The vertical singlet–triplet gap of 4-nitroaniline, by partitioning

4-Nitroaniline, C₆H₆N₂O₂, has the SMILES Nc1ccc([N+](=O)[O-])cc1, whose order numbers its heavy atoms. It is held planar, with these (y, z) in Å and their images under y → −y: N1 (0, −2.80), C2 (0, −1.43), C3 (1.22, −0.71), C4 (1.22, 0.67), C5 (0, 1.36), N6 (0, 2.82), O7 (1.09, 3.40), H on N1 (−0.86, −3.32). The other hydrogens lie on the outer bisectors, with C–H = 1.09 Å. Ĥ is the Coulomb Hamiltonian of 8 of its 12 valence π electrons (64 electrons in all are frozen) in 8 orbitals: π₃² π₄² π₅² π₆² of Hartree–Fock (RHF) in 6-31G, and the 4 virtual π combinations closest to the STO-3G space. Its rounded integrals define a finite-basis problem, not the continuum one. Energies are in mEh, with totals counted from E(RHF) = −488.991 Eh. The Fock levels are π₃ −479 (39% on N1), π₄ −431 (50% each on O7 and O8), π₅ −374 (26% each on C10 and C3), π₆ −322 (27% on C5), π₇ 101 (31% on N6), π₈ 207 (27% each on C4 and C9), π₉ 235 (30% on C2) and π₁₀ 431 (18% on C2). Percentages are uncertified weights of orbitals on atoms and, below, of vectors in excitations i → a of the RHF determinant (only the largest are listed). The active orbitals are then relaxed to minimize the mean energy of the two states below (CASSCF), and keep their names.

Bound G = E(triplet) − E(singlet) between the lowest states of each spin in these orbitals (labels in C₂v), from growing sets of perturbatively selected configurations. Bounds are rounded outwards. Widths are taken from the printed bounds; other table entries, intermediate steps and diagnostics use unrounded values.

As an exception, the bounds on G come from the printed bounds on the two energies. The Ritz bound U is rounded up.

Each set starts from the heaviest configuration in its spin's lowest state, as found by an untimed diagonalization. The kept configurations give a Ritz bound U, with residual r. Replacing Ĥ's block among the others by anything smaller gives a lower bound, as a small Schur complement. Two choices are a flat floor q, and a scaled diagonal U + κ(D − U), with D each configuration's mean energy. The best q and κ are found from that whole block, and proved by Cholesky factorizations. For small r, the scaled bound is usually about U − e₂/κ, where e₂ = Σr²/(D − U) is the second-order correction.

The singlet (900 ¹A₁ states) starts from RHF's occupations. Its largest second-order terms are 22.1 (π₄² → π₇²), 10.7 (π₅² → π₈²) and 7.60 (π₅ π₆ → π₈ π₉). With a residual norm of 244.73 and q = 135, the flat bound is 69.85 − √(65.15² + 244.73²) ≈ −184.
kept | ms | U | ‖r‖ | q | flat bound | e₂ | κ | scaled bound | state that limits κ
1 | 290 | 4.8 | 245 | 135 | −183.4 | 81.8 | 0.30 | −152.2 | 30% π₆ → π₇
5 | 410 | −33.2 | 202 | 151 | −169.1 | 44.6 | 0.34 | −134.4 | 26% π₄ π₆ → π₇ π₈
21 | 220 | −63.2 | 145 | 204 | −138.9 | 18.7 | 0.38 | −112.4 | 28% π₄ π₆ → π₇ π₈
67 | 300 | −80.3 | 86.4 | 303 | −104.3 | 4.91 | 0.48 | −91.9 | 9.0% π₄ π₆² → π₇ π₈ π₉
175 | 240 | −84.9 | 43.4 | 388 | −89.9 | 1.10 | 0.51 | −87.4 | 6.4% π₄ π₅ π₆ → π₇ π₉²
409 | 430 | −86.12 | 16.7 | 656 | −86.55 | 0.136 | 0.62 | −86.37 | 4.9% π₃² π₄ → π₈ π₉²
With 175 kept, the scaled bound is 1.1 under the uncertified −86.273, and the flat one 3.6. Plain U − e₂ is no bound: with 1 kept it gives −77.0, above that −86.273.

The triplet (1192 ³B₂ states) starts from π₄ → π₇. Left outside is a state that is 57% π₆ → π₈, too low for a useful κ. With a residual norm of 237.36 and q = 113, the flat bound is 121.98 − √(8.98² + 237.36²) ≈ −115.6.
kept | ms | U | ‖r‖ | q | flat bound | e₂ | κ | scaled bound | state that limits κ
1 | 260 | 131.0 | 237 | 113 | −115.6 | – | – | – | 57% π₆ → π₈
6 | 510 | 79.7 | 191 | 113 | −99.4 | 47.4 | 0.11 | −73.9 | 51% π₆ → π₈
27 | 470 | 59.4 | 162 | 123 | −86.6 | 29.6 | 0.20 | −41.0 | 65% π₆ → π₈
82 | 450 | 39.5 | 112 | 123 | −69.2 | 10.8 | 0.24 | −9.4 | 61% π₆ → π₈
225 | 490 | 29.7 | 58.6 | 133 | −37.2 | 2.43 | 0.30 | 19.3 | 66% π₆ → π₈
537 | 950 | 27.09 | 18.9 | 310 | 9.16 | 0.209 | 0.49 | 26.61 | 23% π₆² → π₈ π₉
With 225 kept, the scaled bound is 7.6 under the uncertified 26.863, and the flat one 64. Plain U − e₂ is no bound: with 6 kept it gives 32.3, above that 26.863. Ignoring the signs outside the kept 225, as Gershgorin's discs do, would cut κ from 0.30 to −0.69.

Factorizations show that no other symmetry of either spin in this space falls below its bound. Row by row, with the better lower bound, G lies in [−120.4, 283.2], [−40.7, 214.1], [22.2, 171.8], [70.9, 131.4], [104.2, 117.1] and [112.73, 113.46]. The last is [3.067, 3.088] eV, with a width of 0.65% of the uncertified |G| = 113.1 mEh. In this space the singlet is lower, as row 3 is the first to show.